Li₃H⁹⁺ as two crossed pairs: a lower bound from the local energy, built term by term

An electron moves around these fixed nuclei, with positions (x, y, z) in bohr:
  1: charge 1 at (0.263, 0, 0.316)
  2: charge 3 at (0.063, 0.2, −0.164)
  3: charge 3 at (0.063, −0.2, −0.164)
  4: charge 3 at (−0.137, 0, 0.316)
E is the ground-state energy. In atomic units, without the constant repulsion between the nuclei, H = −∇²/2 + V, where V is the sum over the nuclei of −(charge)/(distance from the nucleus). Write Δ for ∇².
A variational calculation with many Gaussians gives E ≈ −20.562 (computed). The task is to prove a lower bound without a basis set.

Terms that are alike share a coefficient, and are written as sums:
  Σ is over all the nuclei
  Σ_A is over nucleus 1
  Σ_B is over nuclei 2 and 3
  Σ_C is over nucleus 4
  Σ_K is over the pair (1, 4), 0.40 apart
  Σ_L is over the pair (2, 3), 0.40 apart
  Σ_N is over the pairs (2, 4) and (3, 4), 0.56 apart
  Σ_T is over the triple (1, 2, 3)
Inside a sum, a, b and d are the electron's distances from the first, second and third nucleus. So |∇a| = 1 and Δa = 2/a, and c = ∇a·∇b is the cosine of the angle between the directions to the two nuclei. Also r² = x² + y² + z².

The local energy of φ = exp(−S) is
  W = Hφ/φ = V + ΔS/2 − |∇S|²/2.
For any state ψ, integration by parts gives ⟨ψ|H − W|ψ⟩ = ∫|∇ψ − ψ∇φ/φ|²/2 ≥ 0, so E ≥ inf W (Barta's inequality). Here S must be finite inside the region. It may have cusps, but no kink across a surface, which would add a delta function to W. W is concave in the coefficients of S, so optimizing them is a convex problem with one constraint for each configuration, and only a few constraints are active. Adding a multiple of f to S changes W at the rate Δf/2 − ∇S·∇f. It can raise the best bound by at most its coefficient times the sum of these rates, weighted by the active constraints' Lagrange multipliers. Limits are for ε → 0⁺. Where W diverges, the constraint is that its leading coefficient is not negative, and the rates are those of that coefficient. The rates use the printed coefficients. Multipliers and optimized values are only computed. The multipliers add up to 1, apart from those where W diverges, and negligible ones are left out. “Proved” means that W ≥ the bound was verified for all configurations by interval arithmetic on boxes, with 1/r as a coordinate far away, and with each pole bounded through its coefficient. Proved bounds are rounded down, and the gaps and their percentages come from the bounds and E as printed.

Start with S = α Σ_A(a) + β Σ_B(a) + γ Σ_C(a), a product of orbitals on all the nuclei. W's poles at the nuclei must not be negative, so α ≥ 1, β ≥ 3 and γ ≥ 3. But far away all the ∇a are parallel, so |∇S|² tends to at least 100, and the best bound is only −50. S needs each cusp only near its own nucleus.

Each new term comes from a scan of simple ones, with additive constants sized from the variational calculation. Every candidate in turn is added, with all the coefficients roughly optimized, and one is picked by how close its bound comes to the computed E, with a penalty for a long formula. The other candidates shown are sampled afterwards, favouring those that gain, but leaving out any that beat it or nearly tie. Pairs of the candidates shown are tried too, though some may be skipped. A pair is kept only if it looks clearly better than those tried that include the term picked and have no tiny coefficient. The search also tries dropping a term that it added earlier, or changing any additive constant in it. These tries are reported only when they are adopted.

Round 1. About 340 candidates are tried for a term δf, including these:
  f = ln(0.2 Σ_A(exp(−3a)) + Σ_B(exp(−3a)) + Σ_C(exp(−3a))).
  f = Σ_C(1/(0.03 + a²)), Δf = Σ_C(8a²/(0.03 + a²)³ − 6/(0.03 + a²)²).
  f = ln(0.2 Σ_A(exp(−1.5a)) + Σ_B(exp(−1.5a)) + Σ_C(exp(−1.5a))).
  f = Σ_N(ab/(a + b)), Δf = Σ_N(2a/(b(a + b)) + 2b/(a(a + b)) + 2c/(a + b) − 2a(2 + c)/(a + b)² − 2b(2 + c)/(a + b)² + 4ab(1 + c)/(a + b)³).
With all the coefficients optimized again:
  f | best δ | bound
  ln(0.2 Σ_A(exp(−3a)) + Σ_B(exp(−3a)) + Σ_C(exp(−3a))) | −1.3 | −21.2
  Σ_C(1/(0.03 + a²)) | no gain (meaning under about 1% of what is left to gain)
  ln(0.2 Σ_A(exp(−1.5a)) + Σ_B(exp(−1.5a)) + Σ_C(exp(−1.5a))) | −5.6 | −21.5
  Σ_N(ab/(a + b)) | 2.7 | −25.5
Keep ln(0.2 Σ_A(exp(−3a)) + Σ_B(exp(−3a)) + Σ_C(exp(−3a))), so that S = α Σ_A(a) + β Σ_B(a) + γ Σ_C(a) + δ ln(0.2 Σ_A(exp(−3a)) + Σ_B(exp(−3a)) + Σ_C(exp(−3a))).
With δ = −1.32, γ = 0.33, β = 0.54 and α = 0.15, E ≥ −21.18 is proved, which leaves a gap of 0.62 to the computed E.
At the optimum, the active constraints are:
  (1) (−0.19, 0, −0.16), 0.32 from nuclei 2 and 3: multiplier 0.41
  (2) (0.26, 0, 0.02), 0.30 from nucleus 1: multiplier 0.31
  (3) (0.05, 0.3, −0.24), 0.13 from nucleus 2: multiplier 0.18
  (4) (−0.18, 0, 0.42), 0.11 from nucleus 4: multiplier 0.1

Round 2. About 310 candidates are tried for a term ηf, including these:
  f = z/√(0.3 + r²), Δf = 3r²z/((0.3 + r²)²√(0.3 + r²)) − 5z/((0.3 + r²)√(0.3 + r²)).
  f = ln(10 Σ_A(exp(−3a)) + Σ_B(exp(−3a)) + Σ_C(exp(−3a))).
  f = Σ_K(b/(1 + a)), Δf = Σ_K(2/(b(1 + a)) − 2b/(a(1 + a)²) − 2c/(1 + a)² + 2b/(1 + a)³).
  f = Σ_C(a²/(1 + a)), Δf = Σ_C(6/(1 + a) − 6a/(1 + a)² + 2a²/(1 + a)³).
  f = √(0.3 + r²), Δf = 3/√(0.3 + r²) − r²/((0.3 + r²)√(0.3 + r²)).
With all the coefficients optimized again:
  f | rates at (1), (2), (3), (4) | weighted sum | best η | bound
  z/√(0.3 + r²) | 3.3, −1.7, 4.4, −6.1 | 1.0 | 0.12 | −21.09
  ln(10 Σ_A(exp(−3a)) + Σ_B(exp(−3a)) + Σ_C(exp(−3a))) | 4.1, −9.0, 4.4, 1.8 | −0.14 | no gain
  Σ_K(b/(1 + a)) | 0.34, −1.4, −1.2, 2.3 | −0.28 | −0.12 | −21.14
  Σ_C(a²/(1 + a)) | 0.49, 0.30, −1.6, 1.4 | 0.15 | 0.19 | −21.15
  √(0.3 + r²) | 0.89, 0.91, −0.97, −1.6 | 0.31 | 1.3 | −20.85
Keep √(0.3 + r²), so that S = α Σ_A(a) + β Σ_B(a) + γ Σ_C(a) + δ ln(0.2 Σ_A(exp(−3a)) + Σ_B(exp(−3a)) + Σ_C(exp(−3a))) + η√(0.3 + r²).
With η = 1.3, δ = −1.51, γ = −0.12, β = 0.094 and α = 0.114, E ≥ −20.86 is proved, which leaves a gap of 0.30.
At the optimum, the active constraints are:
  (1) (0.14, 0, −0.33), 0.27 from nuclei 2 and 3: multiplier 0.36
  (2) (0.03, 0, 0), 0.26 from nuclei 2 and 3: multiplier 0.28
  (3) (−0.17, 0, 0.46), 0.15 from nucleus 4: multiplier 0.19
  (4) (0.19, 0, 0.55), 0.25 from nucleus 1: multiplier 0.17

Round 3. About 310 candidates are tried for a term ζf, including these:
  f = ln(0.1 Σ_A(exp(−6a)) + Σ_B(exp(−6a)) + Σ_C(exp(−6a))).
  f = ln(1.5 Σ_A(exp(−1.5a)) + Σ_B(exp(−1.5a)) + Σ_C(exp(−1.5a))).
  f = y²/(0.1 + r²), Δf = 2/(0.1 + r²) − 14y²/(0.1 + r²)² + 8r²y²/(0.1 + r²)³.
  f = x²y²/(0.03 + r²)², Δf = 2x²/(0.03 + r²)² + 2y²/(0.03 + r²)² − 44x²y²/(0.03 + r²)³ + 24r²x²y²/(0.03 + r²)⁴.
  f = ln(Σ_A(exp(−1.5a)) + 30 Σ_B(exp(−1.5a)) + Σ_C(exp(−1.5a))).
With all the coefficients optimized again:
  f | rates at (1), (2), (3), (4) | weighted sum | best ζ | bound
  ln(0.1 Σ_A(exp(−6a)) + Σ_B(exp(−6a)) + Σ_C(exp(−6a))) | 4.7, −3.4, −5.9, 15 | 2.2 | 0.074 | −20.770
  ln(1.5 Σ_A(exp(−1.5a)) + Σ_B(exp(−1.5a)) + Σ_C(exp(−1.5a))) | 0.922, −3.91, 1.75, 2.22 | −0.053 | no gain
  y²/(0.1 + r²) | 4.4, 9.9, 2.9, 2.3 | 5.3 | 0.013 | −20.797
  x²y²/(0.03 + r²)² | 0.78, 0.94, 0.39, 0.27 | 0.66 | 0.017 | −20.840
  ln(Σ_A(exp(−1.5a)) + 30 Σ_B(exp(−1.5a)) + Σ_C(exp(−1.5a))) | −0.73, −4.2, 5.3, 4.9 | 0.40 | 0.17 | −20.798
Keep ln(0.1 Σ_A(exp(−6a)) + Σ_B(exp(−6a)) + Σ_C(exp(−6a))), so that S = α Σ_A(a) + β Σ_B(a) + γ Σ_C(a) + δ ln(0.2 Σ_A(exp(−3a)) + Σ_B(exp(−3a)) + Σ_C(exp(−3a))) + η√(0.3 + r²) + ζ ln(0.1 Σ_A(exp(−6a)) + Σ_B(exp(−6a)) + Σ_C(exp(−6a))).
With ζ = 0.07, η = 1.3, δ = −1.76, γ = −0.22, β = −0.011 and α = 0.1, E ≥ −20.78 is proved, which leaves a gap of 0.22.
At the optimum, the active constraints are:
  (1) (−0.06, 0, 0.54), 0.24 from nucleus 4: multiplier 0.32
  (2) (0.05, 0, −0.03), 0.24 from nuclei 2 and 3: multiplier 0.31
  (3) (−0.08, 0.19, −0.21), 0.15 from nucleus 2: multiplier 0.16
  (4) (0.06, 0.21, −0.31), 0.15 from nucleus 2: multiplier 0.13
  (5) (0.42, 0, 0.51), 0.25 from nucleus 1: multiplier 0.08

Round 4. About 300 candidates are tried for a term κf, including these:
  f = ln(Σ(a)), for which, with m for the sum, ∇m = Σ((1)∇a), Δm = Σ(2/a) and Δf = Δm/m − |∇m|²/m².
  f = Σ_A(√(0.3 + a²)), Δf = Σ_A(3/√(0.3 + a²) − a²/((0.3 + a²)√(0.3 + a²))).
  f = ln(0.3 + r²), Δf = 6/(0.3 + r²) − 4r²/(0.3 + r²)².
  f = ln(Σ_A(exp(−3a)) + Σ_B(exp(−3a)) + 5 Σ_C(exp(−3a))).
  f = ln(0.1 + r²), Δf = 6/(0.1 + r²) − 4r²/(0.1 + r²)².
  f = Σ_L(ln(a + b)), Δf = Σ_L(2/(a(a + b)) + 2/(b(a + b)) − 2(1 + c)/(a + b)²).
  f = Σ_K(ab/(0.1 + a + b)), Δf = Σ_K(2a/(b(0.1 + a + b)) + 2b/(a(0.1 + a + b)) + 2c/(0.1 + a + b) − 2a(2 + c)/(0.1 + a + b)² − 2b(2 + c)/(0.1 + a + b)² + 4ab(1 + c)/(0.1 + a + b)³).
With all the coefficients optimized again:
  f | rates at (1), (2), (3), (4), (5) | weighted sum | best κ | bound
  ln(Σ(a)) | −5.22, 10.6, −1.61, −4.22, −6.16 | 0.32 | 0.014 | −20.768
  Σ_A(√(0.3 + a²)) | 0.32, 2.4, −1.5, −2.2, 0.12 | 0.33 | 0.16 | −20.733
  ln(0.3 + r²) | −6.0, 9.9, 1.3, −2.8, −7.2 | 0.42 | 0.11 | −20.742
  ln(Σ_A(exp(−3a)) + Σ_B(exp(−3a)) + 5 Σ_C(exp(−3a))) | 3.3, −6.3, 0.29, 3.0, 8.4 | 0.21 | 0.065 | −20.762
  ln(0.1 + r²) | −10, 29, 0.21, −7.2, −11 | 4.0 | 0.019 | −20.726
  Σ_L(ln(a + b)) | −5.6, 13, 0.63, −2.0, −5.5 | 1.6 | 0.023 | −20.751
  Σ_K(ab/(0.1 + a + b)) | −0.83, 1.3, −0.71, −1.6, −1.1 | −0.27 | −0.075 | −20.758
Keep ln(0.1 + r²), so that S = α Σ_A(a) + β Σ_B(a) + γ Σ_C(a) + δ ln(0.2 Σ_A(exp(−3a)) + Σ_B(exp(−3a)) + Σ_C(exp(−3a))) + η√(0.3 + r²) + ζ ln(0.1 Σ_A(exp(−6a)) + Σ_B(exp(−6a)) + Σ_C(exp(−6a))) + κ ln(0.1 + r²).
With κ = 0.02, ζ = 0.05, η = 1.6, δ = −1.75, γ = −0.37, β = −0.1294 and α = 0.1, E ≥ −20.733 is proved, which leaves a gap of 0.17.
At the optimum, the active constraints are:
  (1) (0.06, 0.2, 0.46), 0.32 from nuclei 1 and 4: multiplier 0.49
  (2) (−0.06, 0.1, −0.16), 0.16 from nucleus 2: multiplier 0.37
  (3) (0.1, 0.1, −0.29), 0.17 from nucleus 2: multiplier 0.06
  (4) (−0.15, 0, 0.43), 0.11 from nucleus 4: multiplier 0.04
  (5) (0.22, 0, −0.14), 0.26 from nuclei 2 and 3: multiplier 0.04

Round 5. About 300 candidates are tried for a term νf, including these:
  f = Σ_L(ab/(a + b)), Δf = Σ_L(2a/(b(a + b)) + 2b/(a(a + b)) + 2c/(a + b) − 2a(2 + c)/(a + b)² − 2b(2 + c)/(a + b)² + 4ab(1 + c)/(a + b)³).
  f = Σ_T(1/(a + b + d)).
  f = Σ_T(ln(a + b + d)).
  f = Σ_A(a²/(0.3 + a)), Δf = Σ_A(6/(0.3 + a) − 6a/(0.3 + a)² + 2a²/(0.3 + a)³).
The rates are left out, because not all their weighted sums are reliable.
With all the coefficients optimized again:
  f | best ν | bound
  Σ_L(ab/(a + b)) | −0.057 | −20.708
  Σ_T(1/(a + b + d)) | 0.0065 | −20.724
  Σ_T(ln(a + b + d)) | −0.015 | −20.723
  Σ_A(a²/(0.3 + a)) | 0.20 | −20.684
Keep Σ_A(a²/(0.3 + a)), so that S = α Σ_A(a) + β Σ_B(a) + γ Σ_C(a) + δ ln(0.2 Σ_A(exp(−3a)) + Σ_B(exp(−3a)) + Σ_C(exp(−3a))) + η√(0.3 + r²) + ζ ln(0.1 Σ_A(exp(−6a)) + Σ_B(exp(−6a)) + Σ_C(exp(−6a))) + κ ln(0.1 + r²) + ν Σ_A(a²/(0.3 + a)).
With ν = 0.2, κ = 0.02, ζ = 0.05, η = 1.63, δ = −1.758, γ = −0.387, β = −0.139 and α = −0.076, E ≥ −20.687 is proved, which leaves a gap of 0.13.
At the optimum, the active constraints are:
  (1) (−0.06, 0.1, −0.18), 0.16 from nucleus 2: multiplier 0.37
  (2) (−0.03, 0, 0.53), 0.24 from nucleus 4: multiplier 0.21
  (3) (0.16, 0.54, 0.11), 0.45 from nucleus 2: multiplier 0.18
  (4) (0.07, 0, 0.27), 0.20 from nucleus 1: multiplier 0.13
  (5) (0.04, 0.1, −0.3), 0.17 from nucleus 2: multiplier 0.1
  (6) (−0.16, 0, 0.42), 0.11 from nucleus 4: multiplier 0.01

Round 6. About 280 candidates are tried for a term τf, including these:
  f = Σ_N(ln(0.1 + (a − b)²)), Δf = Σ_N(4(a − b)/(a(0.1 + (a − b)²)) − 4(a − b)/(b(0.1 + (a − b)²)) + 4(1 − c)/(0.1 + (a − b)²) + 8(a − b)²(c − 1)/(0.1 + (a − b)²)²).
  f = Σ_L(ab/(0.1 + a + b)), Δf = Σ_L(2a/(b(0.1 + a + b)) + 2b/(a(0.1 + a + b)) + 2c/(0.1 + a + b) − 2a(2 + c)/(0.1 + a + b)² − 2b(2 + c)/(0.1 + a + b)² + 4ab(1 + c)/(0.1 + a + b)³).
  f = Σ_B(√(0.03 + a²)), Δf = Σ_B(3/√(0.03 + a²) − a²/((0.03 + a²)√(0.03 + a²))).
  f = Σ_L((a − b)²/(a + b)²), Δf = Σ_L(4(a − b)/(a(a + b)²) − 4(a − b)/(b(a + b)²) + 4(1 − c)/(a + b)² − 4(a − b)²/(a(a + b)³) − 4(a − b)²/(b(a + b)³) + 12(1 + c)(a − b)²/(a + b)⁴).
With all the coefficients optimized again:
  f | rates at (1), (2), (3), (4), (5), (6) | weighted sum | best τ | bound
  Σ_N(ln(0.1 + (a − b)²)) | −9.1, −17, 2.7, −16, −26, −42 | −12 | −0.0021 | −20.670
  Σ_L(ab/(0.1 + a + b)) | 0.85, −1.7, −1.6, −0.012, 0.28, −1.8 | −0.32 | −0.085 | −20.664
  Σ_B(√(0.03 + a²)) | 6.0, −6.4, −6.0, 0.78, 4.4, −6.6 | 0.27 | 0.062 | −20.679
  Σ_L((a − b)²/(a + b)²) | 6.5, 0.14, 0.89, 0.77, 7.6, 0.22 | 3.5 | 0.0049 | −20.670
Keep Σ_L(ab/(0.1 + a + b)), so that S = α Σ_A(a) + β Σ_B(a) + γ Σ_C(a) + δ ln(0.2 Σ_A(exp(−3a)) + Σ_B(exp(−3a)) + Σ_C(exp(−3a))) + η√(0.3 + r²) + ζ ln(0.1 Σ_A(exp(−6a)) + Σ_B(exp(−6a)) + Σ_C(exp(−6a))) + κ ln(0.1 + r²) + ν Σ_A(a²/(0.3 + a)) + τ Σ_L(ab/(0.1 + a + b)).
With τ = −0.09, ν = 0.2, κ = 0.014, ζ = 0.036, η = 1.57, δ = −1.697, γ = −0.33, β = −0.0694 and α = −0.068, E ≥ −20.67 is proved, which leaves a gap of 0.11.

In all, S = −0.068 Σ_A(a) − 0.0694 Σ_B(a) − 0.33 Σ_C(a) − 1.697 ln(0.2 Σ_A(exp(−3a)) + Σ_B(exp(−3a)) + Σ_C(exp(−3a))) + 1.57√(0.3 + r²) + 0.036 ln(0.1 Σ_A(exp(−6a)) + Σ_B(exp(−6a)) + Σ_C(exp(−6a))) + 0.014 ln(0.1 + r²) + 0.2 Σ_A(a²/(0.3 + a)) − 0.09 Σ_L(ab/(0.1 + a + b))
gives E ≥ −20.67. The gap is 0.53% of the binding energy, −E.